Bottom of the lowest band, from local energies, in an orthorhombic lattice with space group Pccn

A particle in the infinite continuum has H = −∇² + V, where

V = 5 C₁ − 5 C₂ + 5 C₃
C₁ = sin x sin y
C₂ = cos x cos y cos z
C₃ = sin 2x cos y sin z

The coordinates are the phases bᵢ·r of the cell's reciprocal basis, so ∇² = ∂x² + 1.5∂y² + 2∂z², with energies in units of ħ²b₁²/2m. Reciprocal vectors G = (h, j, l) have integer entries, and |G|² = h² + 1.5j² + 2l². Bound the least energy E₀, which is measured from V's mean.

Bounds are rounded outwards (lower ones down, upper ones up). Percentages come from the printed numbers.

Term by term V ≥ −(5×1 + 5×1 + 5×1) = −15, and subdividing the cell proves V ≥ v = −7.08. To improve on E₀ ≥ −7.08, write H = (∇ + ∇S)†·(∇ + ∇S) + ε, with S real and periodic. Here ε = V + ∇²S − |∇S|² is the local energy of exp(−S). The first term is nonnegative and annihilates exp(−S), so min ε ≤ E₀ ≤ max ε (Barta).

Build S from C₁, C₂ and C₃. Each symmetrized wave C below has −∇²C = tC, so its coefficient in ∇Cᵢ·∇Cⱼ is that in CᵢCⱼ times (tᵢ + tⱼ − t)/2.

wave | t | size at most
C₁ | 2.5 | 1
C₂ | 4.5 | 1
C₃ | 7.5 | 1
C₄ = cos 2x | 4 | 1
C₅ = cos 2y | 6 | 1
C₆ = cos 2z | 8 | 1
C₇ = cos x sin 2y sin z | 9 | 1
C₈ = sin x sin 2z | 9 | 1
C₉ = cos 2x cos 2y | 10 | 1
C₁₀ = sin 2x sin 2y cos z | 12 | 1
C₁₁ = cos 2x cos 2z | 12 | 1
C₁₂ = cos 2y cos 2z | 14 | 1
C₁₃ = sin x cos 2y sin 2z | 15 | 1
C₁₄ = cos 4x | 16 | 1
C₁₅ = cos 3x sin 2y sin z | 17 | 1
C₁₆ = sin 3x sin 2z | 17 | 1
C₁₇ = cos 2x cos 2y cos 2z | 18 | 1
C₁₈ = cos 4x cos 2y | 22 | 1
C₁₉ = sin 3x cos 2y sin 2z | 23 | 1
C₂₀ = cos 4x cos 2z | 24 | 1
C₂₁ = cos 4x cos 2y cos 2z | 30 | 1

C₁² = 1/4 − (1/4) C₄ − (1/4) C₅ + (1/4) C₉, so |∇C₁|² = 5/8 − (1/8) C₄ + (1/8) C₅ − (5/8) C₉
C₁C₂ = (1/4) C₁₀, so ∇C₁·∇C₂ = −(5/8) C₁₀
C₁C₃ = (1/4) C₇ − (1/4) C₁₅, so ∇C₁·∇C₃ = (1/8) C₇ + (7/8) C₁₅
C₂² = 1/8 + (1/8) C₄ + (1/8) C₅ + (1/8) C₆ + (1/8) C₉ + (1/8) C₁₁ + (1/8) C₁₂ + (1/8) C₁₇, so |∇C₂|² = 9/16 + (5/16) C₄ + (3/16) C₅ + (1/16) C₆ − (1/16) C₉ − (3/16) C₁₁ − (5/16) C₁₂ − (9/16) C₁₇
C₂C₃ = (1/8) C₈ + (1/8) C₁₃ + (1/8) C₁₆ + (1/8) C₁₉, so ∇C₂·∇C₃ = (3/16) C₈ − (3/16) C₁₃ − (5/16) C₁₆ − (11/16) C₁₉
C₃² = 1/8 + (1/8) C₅ − (1/8) C₆ − (1/8) C₁₂ − (1/8) C₁₄ − (1/8) C₁₈ + (1/8) C₂₀ + (1/8) C₂₁, so |∇C₃|² = 15/16 + (9/16) C₅ − (7/16) C₆ − (1/16) C₁₂ + (1/16) C₁₄ + (7/16) C₁₈ − (9/16) C₂₀ − (15/16) C₂₁

For S = s₁C₁ + s₂C₂ + s₃C₃, ε has mean −0.625 s₁² − 0.5625 s₂² − 0.9375 s₃², and its terms include C₁ times 5 − 2.5 s₁, C₂ times −5 − 4.5 s₂ and C₃ times 5 − 7.5 s₃.

The coefficients 2, −10/9 and 2/3 would make ∇²S cancel V. Tuned for a term-by-term estimate, S = 0.18 C₁ − 0.58 C₂ + 0.66 C₃ gives
ε = −0.61785 + 4.55 C₁ − 2.39 C₂ + 0.05 C₃ − 0.101075 C₄ − 0.31215 C₅ + 0.16955 C₆ − 0.0297 C₇ + 0.14355 C₈ + 0.041275 C₉ − 0.1305 C₁₀ + 0.063075 C₁₁ + 0.13235 C₁₂ − 0.14355 C₁₃ − 0.027225 C₁₄ − 0.2079 C₁₅ − 0.23925 C₁₆ + 0.189225 C₁₇ − 0.190575 C₁₈ − 0.52635 C₁₉ + 0.245025 C₂₀ + 0.408375 C₂₁.
The waves add up to at most 10.291 in size, so E₀ ≥ −10.91, which is no better than v.

Tuned for the true minimum, S = 0.82 C₁ − 0.52 C₂ + 0.49 C₃ gives
ε = −0.79744375 + 2.95 C₁ − 2.66 C₂ + 1.325 C₃ − 0.00045 C₄ − 0.26980625 C₅ + 0.08814375 C₆ − 0.10045 C₇ + 0.09555 C₈ + 0.43715 C₉ − 0.533 C₁₀ + 0.0507 C₁₁ + 0.09950625 C₁₂ − 0.09555 C₁₃ − 0.01500625 C₁₄ − 0.70315 C₁₅ − 0.15925 C₁₆ + 0.1521 C₁₇ − 0.10504375 C₁₈ − 0.35035 C₁₉ + 0.13505625 C₂₀ + 0.22509375 C₂₁.
Subdivision proves −3.26 ≤ ε ≤ 3.2 everywhere.

Since min ε is concave in S, it can be maximized numerically, and then proved by subdivision. The listed waves join S in order of their terms' sizes in the last ε above. The shortfall is measured from the upper end of −2.3939 ≤ E₀ ≤ −2.3938, which Ritz's method and a Schur complement give in 481 fully symmetric functions (the ground state is positive, so it has that symmetry).

waves in S | rounded coefficients of C₁, C₂, C₃ | E₀ ≥ | relative shortfall | time
C₁, C₂ and C₃ | 0.82, −0.52, 0.49 | −3.254 | 36% | 0.5 s
+ C₁₀, C₁₅ | 0.79, −0.52, 0.45 | −3.225 | 35% | 1.5 s
+ C₅, C₉, C₁₉ | 1.1, −0.65, 0.52 | −2.919 | 22% | 4.5 s
+ C₁₆, C₁₇, C₁₈, C₂₀, C₂₁ | 1.2, −0.69, 0.57 | −2.759 | 15% | 0.6 s
+ C₄, C₆, C₇, C₈, C₁₁, C₁₂, C₁₃, C₁₄ | 1.2, −0.79, 0.55 | −2.582 | 7.9% | 0.7 s
+ 21 more from the previous row's ε | 1.4, −0.85, 0.59 | −2.470 | 3.2% | 1.7 s

Add one wave to C₁, C₂ and C₃ and optimize again, for six of the 18 others. C₅ with a rounded coefficient of −0.021 gives E₀ ≥ −3.171 (removing 9.6% of the shortfall), C₉ with 0.020 gives −3.140 (13%), C₁₉ with −0.015 gives −3.137 (14%) and C₂₁ with 0.0076 gives −3.224 (3.5%). C₁₀ and C₁₅ each remove little or nothing.

Second-order perturbation theory gives −5²×(1/4)/2.5 − 5²×(1/8)/4.5 − 5²×(1/8)/7.5 ≈ −3.611, which is provably too low, by about 51% of |E₀|.